Critical couplings of the finite-range well (1 − r⁴)²/r, from Birman–Schwinger traces

In the continuum in three dimensions, H = −∇² − g v(r) (ħ = 1, mass ½), with v(r) = (1 − r⁴)²/r for r < 1 and v = 0 beyond. Bound states with ℓ = 0 appear at couplings g₁ < g₂ < …. Bound the first two from the sums Tₙ = Σⱼ gⱼ⁻ⁿ, then repeat for ℓ = 1 and for ℓ = 2.

Bounds are rounded outwards (lower ones down, upper ones up). Percentages come from the printed numbers.

At zero energy the radial function is f, with f″ + 2f′/r = −g v f and f(0) = 1. It joins 1/r at r = 1 when the Jost function D(g) = f(1) + f′(1) vanishes. In f = Σ(−g)ⁿfₙ, with f₀ = 1, the step from v fₙ to fₙ₊₁ turns r^p into r^(p+2)/((p + 2)(p + 3)). With D = Σ(−g)ⁿdₙ, so that dₙ₊₁ = ∫₀¹ r v fₙ dr:

v f₀ = 1/r − 2r³ + r⁷
f₁ = r/2 − r⁵/15 + r⁹/90
d₁ = 1 − 2/5 + 1/9 = 32/45 ≈ 0.7111111
v f₁ = 1/2 − 16r⁴/15 + 29r⁸/45 − 4r¹²/45 + r¹⁶/90
f₂ = r²/12 − 8r⁶/315 + 29r¹⁰/4950 − 2r¹⁴/4725 + r¹⁸/30780
d₂ = 1/4 − 8/45 + 29/450 − 2/315 + 1/1620 = 1856/14175 ≈ 0.1309347
d₃ ≈ 0.01089820, d₄ ≈ 0.0005154782, d₅ ≈ 0.00001571181, d₆ ≈ 3.342154×10⁻⁷

Decimals are shown rounded, and later steps use unrounded values. D is the determinant Π(1 − g/gⱼ) of a positive kernel, so T₁ = d₁, T₂ = d₁T₁ − 2d₂, and so on by Newton's identities:

T₂ = 1024/2025 − 3712/14175 = 128/525 ≈ 0.24380952
T₃ = 4096/23625 − 59392/637875 + 146666190848/4485945877875 ≈ 0.11296111
T₄ ≈ 0.0803278980 − 0.0319231377 + 0.0077498303 − 0.0020619130 ≈ 0.054092678
T₅ ≈ 0.026044452, T₆ ≈ 0.012552450

Positivity means Tₙ^(−1/n) < g₁ < Tₙ₋₁/Tₙ. By Bonferroni's inequalities, the first zero of D cut off at order n is a lower bound for odd n and an upper one for even n. A validated node count gives 2.07435356 < g₁ < 2.07435357, and brackets give each printed bound's relative error, from the middle of that interval.

n | Tₙ^(−1/n) | Tₙ₋₁/Tₙ | zero at order n
1 | 1.40 (33%) | none | 1.40 (33%)
2 | 2.025 (2.4%) | 2.92 (41%) | none
3 | 2.0686 (0.28%) | 2.159 (4.1%) | 2.045 (1.4%)
4 | 2.07355 (0.039%) | 2.089 (0.71%) | 2.0764 (0.099%)
5 | 2.07423 (0.0060%) | 2.0770 (0.13%) | 2.074265 (0.0043%)
6 | 2.074333 (0.00099%) | 2.07486 (0.024%) | 2.0743565 (0.00014%)

Four traces also define a 2×2 Ritz problem, (T₁ − gT₂)(T₃ − gT₄) = (T₂ − gT₃)², or g² − 25.51962g + 48.78508 = 0. Its roots G₁ ≈ 2.08144 and G₂ ≈ 23.438 give g₁ ≤ 2.0815, 2.0 times closer than T₃/T₄, and g₂ ≤ 23.5. Taking G₂⁻⁴ ≈ 3.31×10⁻⁶ out of T₄ raises that trace's bound from 2.073554 to g₁ ≥ 2.073585, which removes 3.9% of its error. Taking G₁⁻² ≈ 0.23082 out of T₂ gives g₂ ≥ 8.7, which is 18% below the node count's g₂ ≈ 10.553.

For ℓ = 1, the divisor is (p + 2)(p + 5) and D = f(1) + f′(1)/3:
v f₀ = 1/r − 2r³ + r⁷
f₁ = r/4 − r⁵/20 + r⁹/108
d₁ = 1/3 − 2/15 + 1/27 = 32/135 ≈ 0.2370370
v f₁ = 1/4 − 11r⁴/20 + 97r⁸/270 − 37r¹²/540 + r¹⁶/108
f₂ = r²/40 − 11r⁶/1080 + 97r¹⁰/35100 − 37r¹⁴/128520 + r¹⁸/40824
d₂ = 1/24 − 11/360 + 97/8100 − 37/22680 + 1/5832 = 2759/127575 ≈ 0.02162649
d₃ ≈ 0.001069295, d₄ ≈ 0.00003340152
T₂ = 1024/18225 − 5518/127575 = 22/1701 ≈ 0.01293357
T₃ = 704/229635 − 88288/17222625 + 58692775136/18296404000875 ≈ 0.001147340
T₄ ≈ 0.00027196219 − 0.00027970774 + 0.00025346258 − 0.00013360609 ≈ 0.0001121109
Then g² − 87.83578g + 783.5451 = 0, so 9.718 ≤ g₁ ≤ 10.08 and, from T₃, 18.0 ≤ g₂ ≤ 77.8.

For ℓ = 2, the divisor is (p + 2)(p + 7) and D = f(1) + f′(1)/5:
v f₀ = 1/r − 2r³ + r⁷
f₁ = r/6 − r⁵/25 + r⁹/126
d₁ = 1/5 − 2/25 + 1/45 = 32/225 ≈ 0.1422222
v f₁ = 1/6 − 28r⁴/75 + 401r⁸/1575 − 88r¹²/1575 + r¹⁶/126
f₂ = r²/84 − 14r⁶/2475 + 401r¹⁰/236250 − 44r¹⁴/209475 + r¹⁸/52164
d₂ = 1/60 − 14/1125 + 401/78750 − 44/55125 + 1/11340 = 21344/2480625 ≈ 0.008604283
d₃ ≈ 0.0003017556, d₄ ≈ 7.017919×10⁻⁶
T₂ = 1024/50625 − 42688/2480625 = 832/275625 ≈ 0.003018594
T₃ = 26624/62015625 − 683008/558140625 + 1667901463552/1842442056984375 ≈ 0.0001108576
T₄ ≈ 0.000015766414 − 0.000025972839 + 0.000042916348 − 0.000028071676 ≈ 4.638247×10⁻⁶
Then g² − 189.8994g + 3887.932 = 0, so 21.54 ≤ g₁ ≤ 23.4 and, from T₃, 31.4 ≤ g₂ ≤ 167.

In these two cases node counts give g₁ ≈ 9.7812 and 21.942, and g₂ ≈ 24.913 and 43.695, so g₂/g₁ goes from 5.09 to 2.55 and 1.99. Bargmann's 1/T₁ now falls short of g₁ by 57% and 68%, and T₂^(−1/2) by 10% and 17%. These intervals don't order the second ℓ = 0 level and the first ℓ = 2 level, which the node count puts at g ≈ 10.553 and 21.942.